Order of two Bloch levels at Γ in a simple cubic lattice with space group Pa3̄

A particle in the infinite continuum has H = −∇² + V, with

V = −0.8 C₁
C₁ = cos(2x + y) − cos(2x − y) + cyclic

Lengths are in units of a/2π and energies of (2πħ/a)²/2m, for a cube of side a. Reciprocal vectors G = (h, j, l) have integer entries, and |G|² = h² + j² + l².

At Bloch vector k = (0, 0, 0), sector A is even under (x, y, z) → (x + π, y, −z + π) and (x, −y + π, z + π), and odd under (−x + π, y + π, z). Sector B is even under (−x, −y, −z), and odd under (−x + π, y + π, z) and (x, −y + π, z + π). Bound their lowest levels, E_A and E_B, and Δ = E_B − E_A. “+ cyclic” adds the two images, under x → y → z → x, of all the terms before it in its sum.

Bounds are rounded outwards (lower ones down, upper ones up). Percentages, and bounds on Δ for this V, come from the printed numbers.

Term by term V ≥ −(0.8×6) = −4.8, and subdividing the cell proves V ≥ v = −3.7.

Sector A has symmetrized waves of kinetic energy 1, 2, 3, …, of which twelve are needed.

function | kinetic energy t | mean square
f₁ = sin y | 1 | 1/2
f₂ = cos y sin z | 2 | 1/4
f₃ = sin x cos y cos z | 3 | 1/8
f₄ = sin 2x | 4 | 1/2
f₅ = sin y cos 2z | 5 | 1/4
f₆ = sin x sin y sin 2z | 6 | 1/8
f₇ = sin 2x cos 2y | 8 | 1/4
f₈ = sin 2x sin 2y sin z | 9 | 1/8
f₉ = sin 3y | 9 | 1/2
f₁₀ = cos 3y sin z | 10 | 1/4
f₁₁ = sin x cos y cos 3z | 11 | 1/8
f₁₂ = sin 3y cos 2z | 13 | 1/4

C₁f₁ = −f₂ − f₄ − 2 f₆ + f₇ + f₁₀
Vf₁ = 0.8 f₂ + 0.8 f₄ + 1.6 f₆ − 0.8 f₇ − 0.8 f₁₀
C₁f₂ = −(1/2) f₁ − f₃ + (1/2) f₅ − f₈ − (1/2) f₉ + f₁₁ + (1/2) f₁₂
Vf₂ = 0.4 f₁ + 0.8 f₃ − 0.4 f₅ + 0.8 f₈ + 0.4 f₉ − 0.8 f₁₁ − 0.4 f₁₂

So f₁ has energy θ = 1, and squared couplings (after normalization) w₂ = 0.8²/2 = 0.32, w₄ = 0.8² = 0.64, w₆ = 1.6²/4 = 0.64, w₇ = 0.8²/2 = 0.32 and w₁₀ = 0.8²/2 = 0.32. Orthogonal to f₁ and f₂, H ≥ t + v ≥ 3 − 3.7 = −0.7. So E = −0.85 is a lower bound if the Schur complement of H − E on f₁ and f₂ is nonnegative. Each other function lowers that by at most the product of its couplings over t + v − E, which leaves 1/2 × [[a, b], [b, c]], with
a = 1.85 − 0.64/1.15 − 0.64/3.15 − 0.32/5.15 − 0.32/7.15 ≥ 0.983
c = 1.425 − 0.16/0.15 − 0.08/2.15 − 0.32/6.15 − 0.16/8.15 − 0.08/10.15 ≥ 0.241
b = 0.4
As a > 0 and ac ≥ b², E_A ≥ −0.85. From above, f₁ + u f₂ has energy (1 + 0.8 u + u²)/(1 + 0.5 u²), and u = −0.64 gives E_A ≤ 0.75.

Sector B starts at t = 1, 2, 2, …, of which twelve are needed.

function | t | mean square
g₁ = cos y | 1 | 1/2
g₂ = sin y sin z | 2 | 1/4
g₃ = sin x sin y cos z | 3 | 1/8
g₄ = sin 2x sin z | 5 | 1/4
g₅ = cos y cos 2z | 5 | 1/4
g₆ = sin x cos y sin 2z | 6 | 1/8
g₇ = sin 2x sin 2y | 8 | 1/4
g₈ = sin 2x cos 2y sin z | 9 | 1/8
g₉ = cos 3y | 9 | 1/2
g₁₀ = sin 3y sin z | 10 | 1/4
g₁₁ = sin x sin y cos 3z | 11 | 1/8
g₁₂ = cos 3y cos 2z | 13 | 1/4

C₁g₁ = −g₂ − 2 g₆ − g₇ − g₁₀
Vg₁ = 0.8 g₂ + 1.6 g₆ + 0.8 g₇ + 0.8 g₁₀
C₁g₂ = −(1/2) g₁ − g₃ − g₄ + (1/2) g₅ + g₈ + (1/2) g₉ + g₁₁ − (1/2) g₁₂
Vg₂ = 0.4 g₁ + 0.8 g₃ + 0.8 g₄ − 0.4 g₅ − 0.8 g₈ − 0.4 g₉ − 0.8 g₁₁ + 0.4 g₁₂

Here θ = 1, and w₂ = 0.8²/2 = 0.32, w₆ = 1.6²/4 = 0.64, w₇ = 0.8²/2 = 0.32 and w₁₀ = 0.8²/2 = 0.32. Keeping g₁ and g₂, with E = −1.71 below 2 − 3.7:
a = 2.71 − 0.64/4.01 − 0.32/6.01 − 0.32/8.01 ≥ 2.457
c = 1.855 − 0.16/1.01 − 0.4/3.01 − 0.32/7.01 − 0.16/9.01 − 0.08/11.01 ≥ 1.493
b = 0.4
As a > 0 and ac ≥ b², E_B ≥ −1.71. From above, g₁ + u g₂ has energy (1 + 0.8 u + u²)/(1 + 0.5 u²), and u = −0.64 gives E_B ≤ 0.75.

So far −2.46 ≤ Δ ≤ 1.6, which leaves the order open. Now let P project on a sector's n functions of least kinetic energy, listed above or not. Ritz's upper bound ignores the rest. Schur's lower bound keeps the couplings to them, but lowers V to −3.7 among them. Aronszajn's lowers W = V + 3.7 ≥ 0 to WP(PWP)⁻¹PW, and also bounds the second level, which Temple's inequality needs.

sector | n | Ritz (upper) | Schur | Aronszajn | Temple | (upper − best lower)/splitting | time
A | 1 | 1.00 | −1.84 | −1.74 | no bound | 2487% | 3 ms
A | 3 | 0.72 | −0.42 | −0.25 | −14.24 | 880% | 3 ms
A | 7 | 0.56 | 0.10 | 0.18 | −0.76 | 345% | 5 ms
A | 16 | 0.394 | 0.321 | 0.325 | 0.033 | 63% | 6 ms
A | 38 | 0.3470 | 0.3452 | 0.3453 | 0.3275 | 1.5% | 9 ms
A | 86 | 0.345556 | 0.345527 | 0.345527 | 0.345010 | 0.026% | 22 ms
A | 193 | 0.34553040 | 0.34553037 | 0.34553036 | 0.34552945 | 2.7×10⁻⁵% | 75 ms
B | 1 | 1.00 | −1.83 | −1.74 | no bound | 2487% | 5 ms
B | 3 | 0.75 | −0.98 | −0.77 | no bound | 1380% | 4 ms
B | 7 | 0.67 | 0.21 | 0.28 | −1.50 | 354% | 5 ms
B | 19 | 0.476 | 0.447 | 0.449 | 0.240 | 25% | 5 ms
B | 43 | 0.4569 | 0.4554 | 0.4554 | 0.4318 | 1.4% | 10 ms
B | 100 | 0.4557027 | 0.4556942 | 0.4556944 | 0.4554306 | 0.0075% | 44 ms
B | 224 | 0.45569510 | 0.45569508 | 0.45569508 | 0.45569474 | 1.8×10⁻⁵% | 0.1 s

Hence 0.11016468 ≤ Δ ≤ 0.11016473, and A is lower. Among all the levels at this k (uncertified), E_A is shared by bands 2 to 4 and E_B is shared by bands 5 to 7.

First-order perturbation theory gives Δ = 0, missing the splitting. Second order gives 1 − 0.32/1 − 0.64/3 − 0.64/5 − 0.32/7 − 0.32/9 ≈ 0.257 for A, which is provably too low, by about 80% of |Δ|. For B it gives 1 − 0.32/1 − 0.64/5 − 0.32/7 − 0.32/9 ≈ 0.471, which is provably too high, by about 14% of |Δ|.

With λV in place of V, the two unrounded second-order sums predict Δ ≈ 0.2133 λ².

λ | predicted | certified Δ
−1 | 0.213 | [0.110, 0.111]
0.25 | 0.0133 | [0.0127, 0.0128]
0.5 | 0.0533 | [0.0448, 0.0449]
1 | 0.213 | [0.110, 0.111]
2 | 0.853 | [0.106, 0.107]
4 | 3.41 | [0.0313, 0.0314]